The quadrupole moment Θ_xx of HOAu from energy bounds alone

HOAu lies in the yz plane, with z pointing from O to Au and H on the +y side. It has O–H = 0.97 Å, O–Au = 1.97 Å and ∠HOAu = 104°. Ĥ is the Coulomb Hamiltonian of 6 electrons (22 more are frozen) in 9 orbitals: 9a′² 4a″² 10a′² of Hartree–Fock (RHF) in def2-TZVP (whose core potential replaces a further 60 electrons, not counted in the labels), and the span of their 6 most occupied MP2 natural virtuals. Its rounded integrals define a finite-basis problem, not the continuum one. Energies are in mEh, with totals counted from E(RHF) = −210.222 Eh. The Fock levels are 9a′ −465, 4a″ −409, 10a′ −378, 11a′ 308, 12a′ 641, 5a″ 688, 13a′ 1230, 6a″ 1297 and 14a′ 1303. Percentages are uncertified weights of vectors in excitations i → a of the RHF determinant (only the largest are listed).

ψ is the lowest of 1292 ¹A′ states (in Cs), and A is the quadrupole moment Θ_xx, ½Σq(3x² − r²) over all charges q, about the centre of nuclear charge (in ea₀²). Operators are projected on these states. Enclose ⟨A⟩ in ψ from the concavity of the lowest energy of Ĥ + λA, using a sharp floor under the second level and these trial states, found anew at each λ in fixed orbitals: Ritz vectors in the Hartree–Fock determinant's Krylov spaces. Bounds are rounded outwards. Widths are taken from the printed bounds; other table entries, intermediate steps and diagnostics use unrounded values.

As exceptions, the worked example's bounds on ⟨A⟩, its δ, each λ* and ratios quoted in the text come from the printed numbers. The Ritz bound U is rounded up, and Temple's L down.

Shell by shell, RHF gives −15.040 (nuclei and frozen electrons) + 2×2.412 (9a′) + 2×3.203 (4a″) + 2×1.854 (10a′) ≈ −0.10. A's spectrum lies between A₋ = −18.8 and A₊ = 13.8. With ψ as a trial state, the lowest ¹A′ level of Ĥ + λ(A + 0.1) obeys E₀(λ) ≤ E₀(0) + λ(⟨A⟩ + 0.1). So ⟨A⟩ is enclosed by a Ritz bound U ≥ E₀(0) and Temple's L = E − σ²/(β − E) ≤ E₀(±λ), where E and σ are a trial state's mean energy and spread. β is the second level (at λ = 0, 85% 10a′ → 11a′) rounded down, and is proved by an untimed Cholesky factorization after lifting the lowest state. λ is in mEh per ea₀².

Krylov 4 (4 functions) has U = −41.32. At λ = 10, L = −43.278 − 30.779²/(365 + 43.278) ≈ −45.60, so ⟨A⟩ ≥ −0.1 + (−45.60 + 41.32)/10 ≈ −0.53. At λ = −10, L = −42.713 − 30.338²/(373 + 42.713) ≈ −44.93, so ⟨A⟩ ≤ −0.1 + (−41.32 + 44.93)/10 ≈ 0.27.
λ | E | σ | β | L | ⟨A⟩
−50 | −82.05 | 81.4 | 332 | −98.07 | ≤ 1.04
−20 | −47.45 | 41.7 | 368 | −51.65 | ≤ 0.42
−10 | −42.71 | 30.3 | 373 | −44.93 | ≤ 0.27
−5 | −41.60 | 26.9 | 375 | −43.35 | ≤ 0.31
−2 | −41.34 | 25.9 | 376 | −42.95 | ≤ 0.72
0 | −41.32 | 25.8 | 376 | −42.93 | –
2 | −41.44 | 26.1 | 375 | −43.08 | ≥ −0.98
5 | −41.88 | 27.2 | 373 | −43.67 | ≥ −0.57
10 | −43.28 | 30.8 | 365 | −45.60 | ≥ −0.53
20 | −48.77 | 41.6 | 345 | −53.18 | ≥ −0.70
50 | −88.54 | 80.7 | 264 | −107.04 | ≥ −1.42

Summed over excited states, the uncertified curvature −E₀″(0) is χ = 2×1.85²/418 (85% 10a′ → 11a′) + 2×0.741²/426 (88% 9a′ → 11a′) + 2×1.06²/756 (43% 9a′ → 12a′) + 2×1.91²/871 (52% 4a″ → 5a″) + … ≈ 0.0385. If the uncertainty δ = U − L(0) = 1.61 and χ stayed constant, ±λ would give a width of 2δ/λ + χλ, which is least, 0.70, at λ* = √(3.22/0.0385) ≈ 9.1. Of the actual 0.80, rounding aside, about 49% comes from curvature, 42% from the errors of L and the rest from the error of U. Upper bounds E cannot replace L: doing so at λ = ±0.1 would claim [−0.1283, −0.1249], and miss the true −0.1232.

For each trial space, trying round λ in a range set by λ*, the excitation gap and A's spread, and with the width in units of 0.0220, the distance from RHF's −0.1012 to the uncertified true −0.1232:
trial | dimension | ms each | δ | λ* | best λ tried | lower | upper | width
RHF | 1 | <0.1 | 220 | 110 | ±50 | −10 | 8 | 820
Krylov 2 | 2 | 2 | 20 | 32 | ±20 | −1.9 | 1.4 | 150
Krylov 4 | 4 | 3 | 1.6 | 9.1 | ±10 | −0.53 | 0.27 | 36
Krylov 6 | 6 | 5 | 0.22 | 3.4 | ±5 | −0.27 | 0.03 | 14
Krylov 8 | 8 | 6 | 0.025 | 1.1 | ±1 | −0.167 | −0.076 | 4.1
Krylov 12 | 12 | 9 | 0.00096 | 0.22 | ±0.2 | −0.132 | −0.114 | 0.82

From Krylov 4 to Krylov 12, δ shrinks 1700-fold and the width 44-fold. The RHF value, −0.1012, is first excluded by Krylov 12, and that proves that correlation in this space lowers ⟨A⟩ by 0.012 to 0.031 ea₀². ⟨A⟩ is negative, as Krylov 8 is the first to prove. Of the uncertified shift, −0.0220, changes of occupation (chiefly 9a′ −0.009, 4a″ −0.015, 10a′ −0.024, 11a′ +0.021 and 5a″ +0.011) supply −0.0369. The other 0.0149 is off-diagonal, A_pq times the density matrix, with its largest terms from 4a″–5a″ (2×1.58×(−0.00775) ≈ −0.024), 10a′–11a′ (2×1.78×0.00608 ≈ 0.022) and 5a″–6a″ (2×2.10×0.00439 ≈ 0.018).

Varying O–Au, with new orbitals but λ kept near its best value above, Krylov 12 gives:
O–Au | RHF value | β − U | δ | λ | lower | upper
1.70 Å | −1.321 | 407 | 0.00016 | ±0.1 | −1.3437 | −1.3375
1.97 Å | −0.101 | 418 | 0.00096 | ±0.2 | −0.132 | −0.114
2.30 Å | 1.476 | 361 | 0.070 | ±1 | 1.01 | 1.25
2.70 Å | 3.363 | 196 | 3.2 | ±1 | −2.1 | 4.6
3.20 Å | 5.778 | 139 | 8.7 | ±1 | −8 | 10

So ⟨A⟩ rises at each step up to 2.30 Å, and it has opposite signs at 1.97 Å and 2.30 Å.